Closed-walk bounds for the Γ-matrix Kitaev model on the pendant-spin sodalite net, K = (1, 1)

Spins 3/2, each with five anticommuting Hermitian matrices Γ that square to 1, sit on the infinite sodalite net with one extra site hanging from every site. Its 3D cell has twelve sites (A1 to A6, B1 to B6), and A4(0,0,−1) is A4 shifted by (0,0,−1) cells. Each cell's 18 bonds form two symmetry classes:
class 1, K₁ = 1: A1–A2, A1–A3, A1–A4(0,0,−1), A1–A6(0,1,0), A2–A3(−1,0,0), A2–A4, A2–A5(0,1,0), A3–A5(0,0,−1), A3–A6, A4–A5, A4–A6(−1,0,0), A5–A6 (making a connected net)
class 2, K₂ = 1: A1–B1, A2–B2, A3–B4, A4–B3, A5–B5, A6–B6 (to the pendant sites, making dimers)
A site uses a different Γ for each of its bonds in H = Σ K ΓᵢΓⱼ. Bound the ground-state energy per site, e, without assuming a flux sector.

Bounds are rounded outwards (lower ones down, upper ones up). Gaps come from the printed bounds.

Kitaev's mapping turns H into free Majorana fermions with conserved bond signs uᵢⱼ = −uⱼᵢ = ±1. For the best signs, e = −⟨|ε|⟩/2, averaged over the eigenvalues ε of Mᵢⱼ = iKuᵢⱼ. Row sums show |ε| ≤ 5. The moments μₙ = ⟨εⁿ⟩ count closed walks, and odd loops cancel against their reverses. Let w₁, w₂ be the mean product of iu around these loops, from −1 (π flux) to 1:
w₁: A1–A2–A5(0,1,0)–A6(0,1,0), three squares a cell
w₂: A1–A2–A4–A5–A6–A3, four hexagons a cell
With ΣK² = 5 at A1 and 1 at B1,
  μ₂ = 3
  μ₄ = 23 + 2w₁
  μ₆ = 219 + 48w₁ + 4w₂
  μ₈ = 2289 + 832w₁ + 128w₂ + 48v
where −1 ≤ v ≤ 1 averages the 30 further loops a cell that 8 steps can trace.

Cauchy–Schwarz gives e ≥ −√μ₂/2 ≥ −0.8661. An even polynomial that touches t = |ε| from above at 1 and 3 uses more:
  171 + 235t² − 23t⁴ + t⁶ − 384t = (t − 1)²(t − 3)²(19 + 8t + t²) ≥ 0.
Averaging gives 384⟨|ε|⟩ ≤ 566 + 2w₁ + 4w₂, which is at most 572, at w₁ = 1 and w₂ = 1. So e ≥ −143/192 > −0.7448.

For a trial sector, take u = 1 along each bond as listed, but −1 on A1–A3 and A2–A3(−1,0,0), repeated in every cell. Then w₁ = −1 and w₂ = 1, and this sector has μ₄ = 21 and μ₆ = 175. Hölder's inequality gives e ≤ −√(μ₂³/μ₄)/2 ≤ −0.5669, and polynomials under |ε| of degree 8, 12 and 32 give −0.6297, −0.6547 and −0.6923. An uncertified band sum is −0.6961.

Any even polynomial above |ε| on [0, 5] bounds e from below once every loop is given its worst flux. A linear program picks one of each degree, and Sturm's theorem checks it. The last two columns describe the uncertified optimum, and like the gap they use the loop relations.
degree | loop types | e ≥ | with loop relations | relative gap to −0.6923 | touches at t | w₁, w₂
2 | 0 | −0.8661 | −0.8661 | 25% | 1.7 | –
4 | 1 | −0.8249 | −0.8249 | 19% | 1.6, 5.0 | −1
6 | 2 | −0.7408 | −0.7408 | 7.0% | 1.0, 3.1 | −0.36, 1
8 | 4 | −0.7352 | −0.7332 | 5.9% | 0.9, 3.0, 5.0 | −0.57, 1
10 | 11 | −0.7192 | −0.7150 | 3.3% | 0.7, 2.5, 3.5 | −0.54, 1
12 | 40 | −0.7169 | −0.7109 | 2.7% | 0.7, 2.4, 3.4, 5.0 | −0.52, 0.52
14 | 144 | −0.7100 | −0.7048 | 1.8% | 0.6, 2.1, 3.0, 3.7 | −0.75, −0.51
The 4996 loop relations at degree 14 are among the linear inequalities that follow when two loops' signs fix that of a third.

The best lower bound is the table's entry for degree 14 with loop relations, from a separate polynomial that isn't printed. So −0.7048 ≤ e ≤ −0.6923. The 0.0125 between the bounds is too wide for this energy argument to fix the sign of w₁ or w₂.